Chiral XY chain with a biquadratic coupling in the potential 1.5(1 − cos x) + 0.1(1 − cos 2x)

An infinite classical chain has planar spins at angles xᵢ, and H = Σ [W(xᵢ₊₁ − xᵢ) + V(xᵢ)], with W(d) = 1 − cos(d − a) + 0.2(1 − cos 2d) and V(x) = 1.5(1 − cos x) + 0.1(1 − cos 2x). Bound the least energy per site, E₀, over all configurations and mean twists, for a = 35°, 70°, 90°, 125°, 135° and 165°.

Bounds are rounded outwards (lower ones down, upper ones up) after allowing for numerical error, so even a round value can move by one in the last place. Gaps come from the printed bounds.

Give the link from x to y the energy W(y − x) + (V(x) + V(y))/2 + u(y) − u(x). For any bounded u the last two terms telescope, so the cheapest link bounds E₀ from below. The symmetry (x, y) → (−y, −x) allows an odd u, so take u = Σ bₘ sin mx, with m = 1 to n. A linear program chooses the bₘ, and interval arithmetic on a refined grid, with a bound on the curvature between its points, proves each minimum. By periodicity only |y − x − a| ≤ π matters.

For a = 35°, the trial state, from a search of periodic ones, has every x = 0°. It gives E₀ ≤ 0.18085. With u = 0 a cheapest link runs from about −8° to 8°, and changes sin x by 0.28, which a chain cannot do on average. Percentages are relative to the upper bound.

n | bₘ | lower bound | gap
0 | – | 0.1032 | 43%
1 | 0.58 | 0.18083 | 0.011%

For a = 70°, the trial state has every x = 0°. It gives E₀ ≤ 0.65798. With u = 0 a cheapest link runs from about −16° to 16°, and changes sin x by 0.55.

n | bₘ | lower bound | gap
0 | – | 0.397 | 40%
1 | 0.95 | 0.65794 | 0.0061%

For a = 90°, the trial state has every x = 0°. It gives E₀ ≤ 1.00001, while states with mean steps of 51.4° and 60° lie 26% and 30% higher (such comparisons use unrounded energies, and omit rivals with periods over 7 sites, which can lie closer or slightly lower). With u = 0 a cheapest link runs from about −21° to 21°, and changes sin x by 0.72.

n | bₘ | lower bound | gap
0 | – | 0.635 | 37%
1 | 0.84 | 0.99017 | 0.98%
2 | 0.8, 0.1 | 0.99999 | 0.0020%

For a = 125°, the trial state takes x = 0°, 26.5°, 180°, 333.5° and repeats 360° further on, a mean step of 90°. It gives E₀ ≤ 1.56285, while states with mean steps of 72° and 60° lie 0.032% and 0.13% higher. With u = 0 a cheapest link runs from about −39° to 39°, and changes sin x by 1.3.

n | bₘ | lower bound | gap
0 | – | 1.114 | 29%
1 | 0.35 | 1.424 | 8.9%
2 | 0.287, 0.146 | 1.5338 | 1.9%
3 | 0.195, 0.126, 0.062 | 1.5482 | 0.94%
5 | not listed | 1.56011 | 0.18%

For a = 135°, the trial state takes x = 22.2°, 180°, 337.8° and repeats 360° further on, a mean step of 120°. It gives E₀ ≤ 1.58543, while states with mean steps of 102.9° and 144° lie 0.87% and 1.3% higher. With u = 0 a cheapest link runs from about −53° to 53°, and changes sin x by 1.6.

n | bₘ | lower bound | gap
0 | – | 1.219 | 23%
1 | 0.235 | 1.5222 | 4.0%
2 | 0.1997, 0.0630 | 1.58383 | 0.10%

For a = 165°, the trial state has 21 relaxed values of x (not listed) and repeats 3600° further on, a mean step of 171.4°. It gives E₀ ≤ 1.52875, while states with mean steps of 180° and 154.3° lie 0.35% and 2.8% higher. With u = 0 a cheapest link runs from about −71° to 71°, and changes sin x by 1.9. A step is skipped if the linear program's unrounded optimum gains under 0.1% on the step before.

n | bₘ | lower bound | gap
0 | – | 1.421 | 7.0%
1 | 0.05 | 1.5160 | 0.83%
2 | – | gains under 0.1% | –
3 | 0.069, −0.029, −0.009 | 1.52302 | 0.37%
5 | not listed | 1.52730 | 0.095%

The lower bounds took 3 s.